Glauber dynamics of a lattice gas on the cubic lattice

Every site of the cubic lattice (each site has 6 neighbours) has a particle (●) or none (○). A configuration's weight has a factor 1/3 per bond with both ends occupied and 1/5 per particle. At rate 1 each site is redrawn given the rest. Bound the generator's least nonzero decay rate Δ, for all large periodic systems whose sides are multiples of 6 cells.

All bounds and ranges are rounded outwards (lower limits down, upper ones up). The percentage width comes from the printed bounds.

Dobrushin's bound. A one-site difference between two coupled copies heals at rate 1. It spreads to a neighbour no faster than its influence, the total variation by which it changes that neighbour's law. So Δ ≥ 1 − Σ influence. Throughout, outside neighbours are treated as independent, even if shared or adjacent, which only adds cases. A site's law, as one neighbour (the partner) changes, with one row for each value of its odds:
other neighbours | odds ●:○ without the partner | P(●) if the partner is ●, ○ | influence (decimals rounded up)
●●●●● | 1:1215 | 1/3646, 1/1216 | 0.00055
●●●●○ | 1:405 | 1/1216, 1/406 | 0.0017
●●●○○ | 1:135 | 1/406, 1/136 | 135/27608
●●○○○ | 1:45 | 1/136, 1/46 | 45/3128
●○○○○ | 1:15 | 1/46, 1/16 | 15/368
○○○○○ | 1:5 | 1/16, 1/6 | 5/48
Here 1 − (6·5/48) gives Δ ≥ 3/8.

Pairs. Minus the generator is a sum H of projectors hₓ = 1 − (conditional average over site x), which commute unless adjacent, so H² ≥ H + Σ{h,h′} over bonds. Also {h,h′} ≥ −c(h + h′), with c the two sites' maximal correlation given the rest. The largest distinct values:
their odds without each other | joint weights | c²
1:5, 1:5 | [[1,15], [15,75]] | 150²/(16·90·16·90) = 25/2304
So the largest c equals the largest influence, and this gains nothing on Dobrushin.

The coefficient of h may depend on the other sites, which h leaves alone. An exact check shows {h,h′} + ah + a′h′ ≥ 0 with these a, listed by the site's odds without its partner, for partner ●, ○:
1:1215 → −0.15, 3.34; 1:405 → −0.57, 0.06; 1:135 → 0.11, 0.01; 1:45 → 0.17, 0.02; 1:15 → 0.24, 0.04; 1:5 → 0.34, 0.09
Over its bonds, a site's a add up to −6·0.15 = −0.9 amid ●●●●●●; 3.34 − 5·0.57 = 0.49 amid ●●●●●○; 2·0.06 + 4·0.11 = 0.56 amid ●●●●○○; 3·0.01 + 3·0.17 = 0.54 amid ●●●○○○; 4·0.02 + 2·0.24 = 0.56 amid ●●○○○○; 5·0.04 + 0.34 = 0.54 amid ●○○○○○; 6·0.09 = 0.54 amid ○○○○○○. The largest possible sum is 0.56, so Δ ≥ 0.44.

Clusters. A semidefinite program shares the products in H² among the bonds and the connected sets of k sites, so that each set's Σb{h,h′} + Σah is ≥ 0 for every boundary. Then Δ ≥ 1 − Σa, summed over the sets that contain a site.
k | shapes | boundary cases | Δ ≥ (each a constant) | Δ ≥ (each a depends on the neighbours) | unknowns in the latter | seconds
2 | 1 | 21 | 0.374 | 0.480 | 12 | 0.04
3 | 1 | 126 | 0.405 | 0.495 | 41 | 0.3
4 | 3 | 830 | 0.434 | 0.506 | 95 | 7
Without the positive products of non-neighbours, k = 4 gives 0.488.

Upper bound. Δ ≤ ⟨H²⟩/⟨H⟩ for any test function. Take Σεₓuₓ, with u = 1, 0 on ●, ○ and ε alternating in sign. With dₓ = hₓuₓ, the ratio is 1 + 2Σ_bonds Re(ε*ε′)⟨dd′⟩/Σ_sites |ε|²⟨d²⟩. Each average lies between its extremes over all boundary conditions of a surrounding patch:
patch | ⟨d²⟩ | ⟨dd′⟩ | Δ ≤
12 sites (0.03 s) | 0.078 to 0.135 | 0.0052 to 0.0131 | 0.769
14 sites (0.05 s) | 0.078 to 0.133 | 0.0053 to 0.013 | 0.761
20 sites (1 s) | 0.078 to 0.119 | 0.0053 to 0.0122 | 0.733
Per cell, the last is 1 + (−6·0.0053)/(0.119). So 0.506 ≤ Δ ≤ 0.733, a width of 31% of the upper bound.